Quantum bond vibrations in a C₁₈H₁₄ skeleton with one five-membered ring and two six-membered rings

In a Su–Schrieffer–Heeger model without Coulomb terms, 18 π electrons in all, each of spin ½, move on 18 carbon atoms, bonded along 1–2–3–4–5–6–7–3, 4–14–13–12–11–5, 6–8–9–10–11, 10–15–16–17–18. The one-electron matrix h has −t on each of the 20 bonds, and each t is the coordinate of its own untruncated oscillator, with the potential (t − 1)²/κ and the quantum ω. In units of an unstrained bond's hopping, κ = 0.8 and ω = 0.05. Enclose the ground energy E, counted from the free oscillators' zero-point energy.

Bounds are rounded outwards (lower ones down, upper ones up), and both terms of a bond's energy are rounded so as to lower it. The tables' gaps come from the printed numbers.

At t = 1, det(x + h) = (x − 1)(x + 1)(x¹⁶ − 19x¹⁴ + 143x¹² − 2x¹¹ − 550x¹⁰ + 20x⁹ + 1158x⁸ − 74x⁷ − 1320x⁶ + 124x⁵ + 750x⁴ − 90x³ − 175x² + 22x + 9). The occupied Hückel levels are −2.536, −2.006, −1.696, −1.609, −1.278, −1.000, −0.896, −0.627, −0.387, which before rounding give −24.068. A Lewis structure that doubles 1–2, 3–7, 4–14, 5–11, 6–8, 9–10, 12–13, 15–16, 17–18, at t = 1.8, gives E ≤ −9·2.8 = −25.2.

At any geometry the electrons' energy is at least −tr|X|, with X = h − μ, and tr|X| ≤ tr(A + XA⁻¹X)/2 for every matrix A > 0. That is quadratic in the t's, so H lies above a set of softened harmonic oscillators. For μ = 0 and a diagonal A, each atom adds −A/2. A bond gains −ct², with c the mean of 1/A on its two atoms, and its ground energy is −c/(1 − κc) + (ω/2)(√(1 − κc) − 1).
A = 2.3, as in McClelland's bound, gives E ≥ −18·1.15 − 20(0.6667 + 0.0049) = −34.132. Better, take A = 1.7 on the two atoms with one bond, 2.2 on the ten atoms with two bonds and 2.6 on the six atoms with three bonds:
two bonds of type 1–2: c = 195/374, 1 − κc = 109/187, energy −0.8945 − 0.006
five bonds of type 2–2: c = 5/11, 1 − κc = 7/11, energy −0.7143 − 0.0051
eight bonds of type 2–3: c = 60/143, 1 − κc = 95/143, energy −0.6316 − 0.0047
five bonds of type 3–3: c = 5/13, 1 − κc = 9/13, energy −0.5556 − 0.0042
So E ≥ −(2·1.7 + 10·2.2 + 6·2.6)/2 − 2·0.9005 − 5·0.7194 − 8·0.6363 − 5·0.5598 = −33.7874.

From above, relaxing the bonds to t = 1 + κp, with p the bond order, moves the levels to −3.65, −2.91, −2.56, −2.43, −1.95, −1.48, −1.42, −1.07, −0.76, at an elastic cost of 6.236. From the unrounded levels, that determinant gives E ≤ −30.215, and mixing in states with one phonon and one electron–hole pair gives E ≤ −30.250 (40 ms). The unrounded levels' HOMO–LUMO gap goes from 0.577 to 1.184. The tables give upper minus lower bound relative to the upper bound's gain over Hückel, here 6.182. The choice A = |X|, with μ at the Fermi level, makes the inequality exact at one geometry. At the relaxed one its diagonal is 1.62, 2.08, 2.20, 2.25, 2.23, 2.25, 1.85, 1.95, 1.97, 2.23, 2.29, 1.95, 2.04, 1.96, 1.96, 1.93, 2.10, 1.60. The first two rows are worked above, and each later bound is a separate certificate with a full matrix A.
A | E ≥ | gap
a number | −34.132 | 63%
by number of bonds | −33.7874 | 57%
|X| with every t ≈ 1.48 | −32.027 | 29%
|X| at the relaxed geometry | −30.372 | 2.0%
optimized (50 ms) | −30.370 | 1.9%

At the relaxed geometry the comparison potential touches the true one and is convex, so for classical nuclei that geometry is the global minimum (to 10⁻⁶ in energy). The optimized A leaves frequencies of 0.52 to 0.83 times ω. Against the determinant it loses 0.155, 0.88% of that in the potential's minimum and 99.12% in zero-point energy, while the phonon admixture gains 0.035. Uncertified:
bonds | Hückel p | relaxed t | mean t in the lower bound
1–2 | 0.89 | 1.74 | 1.74
2–3 | 0.44 | 1.28 | 1.29
3–4 | 0.42 | 1.29 | 1.30
3–7 | 0.70 | 1.63 | 1.62
4–5 | 0.53 | 1.41 | 1.41
4–14 | 0.64 | 1.54 | 1.54
5–6 | 0.50 | 1.40 | 1.40
5–11 | 0.54 | 1.45 | 1.44
6–7 | 0.50 | 1.34 | 1.35
6–8 | 0.60 | 1.52 | 1.51
8–9 | 0.67 | 1.51 | 1.51
9–10 | 0.61 | 1.53 | 1.52
10–11 | 0.48 | 1.39 | 1.39
10–15 | 0.48 | 1.32 | 1.33
11–12 | 0.57 | 1.44 | 1.44
12–13 | 0.69 | 1.58 | 1.57
13–14 | 0.64 | 1.48 | 1.49
15–16 | 0.77 | 1.68 | 1.67
16–17 | 0.49 | 1.31 | 1.31
17–18 | 0.86 | 1.74 | 1.73

one change | range of relaxed t | E ≥, relaxed A | E ≥, optimized A | E ≤ | gap
ω = 0.03 | as above | −30.310 | −30.309 | −30.236 | 1.2%
ω = 0.3 | as above | −31.151 | −31.103 | −30.400 | 11%
ω = 0.5 | as above | −31.775 | −31.655 | −30.499 | 18%
ω = 1 | as above | −33.333 | −32.940 | −30.699 | 34%
κ = 0.1 | 1.04 to 1.09 | −24.852 | −24.852 | −24.832 | 2.6%
κ = 0.2 | 1.08 to 1.18 | −25.638 | −25.637 | −25.600 | 2.4%
κ = 0.3 | 1.12 to 1.27 | −26.423 | −26.423 | −26.369 | 2.3%
κ = 1.2 | 1.38 to 2.13 | −33.561 | −33.558 | −33.398 | 1.7%
κ = 1.5 | 1.44 to 2.43 | −35.973 | −35.969 | −35.785 | 1.6%